Bounds on the magnetization curve of the spin-1/2 Heisenberg antiferromagnet on a 2/7-depleted triangular lattice, J = (1, 1/4, 1/2, 1/2)

Spins 1/2 sit on an infinite triangular lattice with 2/7 of its sites removed. Its 2D cell has five sites (A1, A2, B1, B2, C), and A2(−1,0) is A2 shifted by (−1,0) cells. Each cell's ten bonds form four symmetry classes:
class 1, J₁ = 1: A1–A2, A1–A2(−1,0) (making chains)
class 2, J₂ = 1/4: A1–B1, A1–B1(−1,0), A2–B2, A2–B2(1,0) (making chains)
class 3, J₃ = 1/2: A1–B2, A2–B1 (making dimers)
class 4, J₄ = 1/2: B1–C, B2–C(0,−1) (making three-site paths)
H = Σ J Sᵢ·Sⱼ − h Σ Sᶻᵢ counts each bond once, with ħ = 1. Bound the ground-state energy per site e at every h ≥ 0, and the field h* at which all spins become polarized.

Decimal bounds and ranges are rounded outwards (lower ends down, upper ends up), the cone's coefficient of sin²θ up and its highest h down. Gaps and the trial energy's size come from the rounded bounds.

Let c₁, c₂, c₃, c₄ be the mean of ⟨S·S⟩ over each class, and m that of ⟨Sᶻ⟩, which by site letter is m = (2/5)m(A) + (2/5)m(B) + (1/5)m(C). Then e = (2/5)c₁ + (1/5)c₂ + (1/5)c₃ + (1/5)c₄ − hm. A piece with total spin T has Tᶻ ≤ T, so any rising line under its levels, plotted against T, is an operator inequality in Tᶻ. Averaged over the piece's symmetry copies, it holds for these means in any state. S₁, S₂, … are a piece's spins as listed, and a sum of spins shares its letter with its quantum number.

The bond A1–A2 has levels −3/4, 1/4 at T = 0, 1, so c₁ ≥ max[−3/4, 2m(A) − 3/4].
The bond A1–B1 likewise gives c₂ ≥ max[−3/4, m(A) + m(B) − 3/4].
The bond A1–B2 likewise gives c₃ ≥ max[−3/4, m(A) + m(B) − 3/4].
The bond B1–C likewise gives c₄ ≥ max[−3/4, m(B) + m(C) − 3/4].
(a) On the triangle {A1, A2, B2}, T = S₁+S₂+S₃ gives S₁·S₂ + S₁·S₃ + S₂·S₃ = (1/2)T(T+1) − 9/8. Its lowest level for each T is −3/4, 3/4 at T = 1/2, 3/2, and Tᶻ averages to 2m(A) + m(B). So
  c₁ + c₂ + c₃ ≥ max[−3/4, 3m(A) + (3/2)m(B) − 3/2].
(b) On the two-arm star {A1, A2, A2(−1,0)}, K = S₂+S₃ and T = S₁+K give S₁·K = (1/2)T(T+1) − (1/2)K(K+1) − 3/8. Its lowest level for each T is −1, 1/2 at T = 1/2, 3/2, and Tᶻ averages to 3m(A). So
  2c₁ ≥ max[−1, (9/2)m(A) − 7/4].
(c) The two-arm star {C, B1, B2(0,1)} has the levels of (b), and Tᶻ averages to 2m(B) + m(C). So
  2c₄ ≥ max[−1, 3m(B) + (3/2)m(C) − 7/4].

Minimizing e under these, with c₁ ≤ 1/4, c₂ ≤ 1/4, c₃ ≤ 1/4, c₄ ≤ 1/4, |m(A)| ≤ 1/2, |m(B)| ≤ 1/2 and |m(C)| ≤ 1/2, gives a broken line:
h | optimal c₁, c₂, c₃, c₄ | optimal m(A), m(B), m(C) | e ≥
0 to 1 | −1/2, 1/8, −3/8, −1/2 | 1/8, 1/4, 0 | −7/20 − (3/20)h
1 to 3/2 | −1/2, 0, −1/4, 1/4 | 0, 1/2, 1/2 | −1/5 − (3/10)h
3/2 to 5/2 | −1/2, 1/4, −1/8, 1/4 | 1/8, 1/2, 1/2 | −1/8 − (7/20)h
above 5/2 | 1/4, 1/4, 1/4, 1/4 | 1/2, 1/2, 1/2 | 1/4 − (1/2)h
As e is concave in h, and its slope is at least −1/2, only the corners need proof, each by a positive combination of the inequalities:
  h = 0: e = (1/5)(c₁ + c₂ + c₃) + (1/5)c₁ + (1/5)c₄ ≥ −3/20 − 1/10 − 1/10 = −7/20
  h = 1: e = (1/5)(c₄ − m(B) − m(C)) + (1/15)(c₁ + c₂ + c₃) + (1/15)(2c₁ + 2c₂ + 2c₃ − 6m(A) − 3m(B)) + (1/5)c₁ ≥ −3/20 − 1/20 − 1/5 − 1/10 = −1/2
  h = 3/2: e = (1/10)(−m(B)) + (1/10)(−m(C)) + (1/5)(c₄ − m(B) − m(C)) + (1/10)(2c₁ + 2c₂ + 2c₃ − 6m(A) − 3m(B)) + (1/5)c₁ ≥ −1/20 − 1/20 − 3/20 − 3/10 − 1/10 = −13/20
  h = 5/2: e = (1/2)(−m(B)) + (3/10)(−m(C)) + (1/5)(c₁ − 2m(A)) + (1/5)(c₄ − m(B) − m(C)) + (1/10)(2c₁ + 2c₂ + 2c₃ − 6m(A) − 3m(B)) ≥ −1/4 − 3/20 − 3/20 − 3/20 − 3/10 = −1

Trial states give upper bounds. In the cone state the spins have azimuth 0° at A1, 150° at A2, 255° at B1, 255° at B2, 75° at C in every cell, and one polar angle θ. So e ≤ −0.1624 sin²θ + (1/4) cos²θ − (1/2)h cos θ, which is least at cos θ ≈ 0.6062 h, up to 1.
State 1 has A1 down and the rest up: c₁ = −1/4, c₂ = 0, c₃ = 0, c₄ = 1/4 and m = 3/10, so e ≤ −1/20 − (3/10)h.
State 2 has all spins up: c₁ = 1/4, c₂ = 1/4, c₃ = 1/4, c₄ = 1/4 and m = 1/2, so e ≤ 1/4 − (1/2)h.

The pieces are added one at a time below. Gaps are relative to 0.162, the size of the trial energy at h = 0. The last column is what the inequalities allow once e is at most the trial energy, before that is rounded.
h | e ≥ from bonds | with (a) | with (b) | with (c) | e ≤ | gap | m over its saturated value
0 | −0.750 | −0.450 | −0.400 | −0.350 | −0.162 (cone) | 116% | ≤ 0.66
0.5 | −0.750 | −0.500 | −0.450 | −0.425 | −0.200 (cone) | 139% | ≤ 0.80
1 | −0.750 | −0.550 | −0.500 | −0.500 | −0.350 (state 1) | 93% | ≤ 0.87
1.5 | −0.800 | −0.700 | −0.650 | −0.650 | −0.503 (cone) | 91% | 0.20 to 1.00
2 | −0.950 | −0.850 | −0.825 | −0.825 | −0.750 (state 2) | 46% | 0.50 to 1.00

Above h = 5/2 the lower bound equals the polarized state's energy, so h* ≤ 5/2 = 2.5. The cone is lower than that state up to h = 1.649. Small tilts εu, with u = −1, 1, 0, 0, 0 on A1, A2, B1, B2, C, do better. As Σ(uᵢ − uⱼ)² is 8, 4, 2 and 0 by class, they change a cell's energy by ε²/2 times hΣSᵢuᵢ² − ΣJSᵢSⱼ(uᵢ − uⱼ)² = h − 5/2, which is negative for h < 5/2. So h* = 5/2 exactly.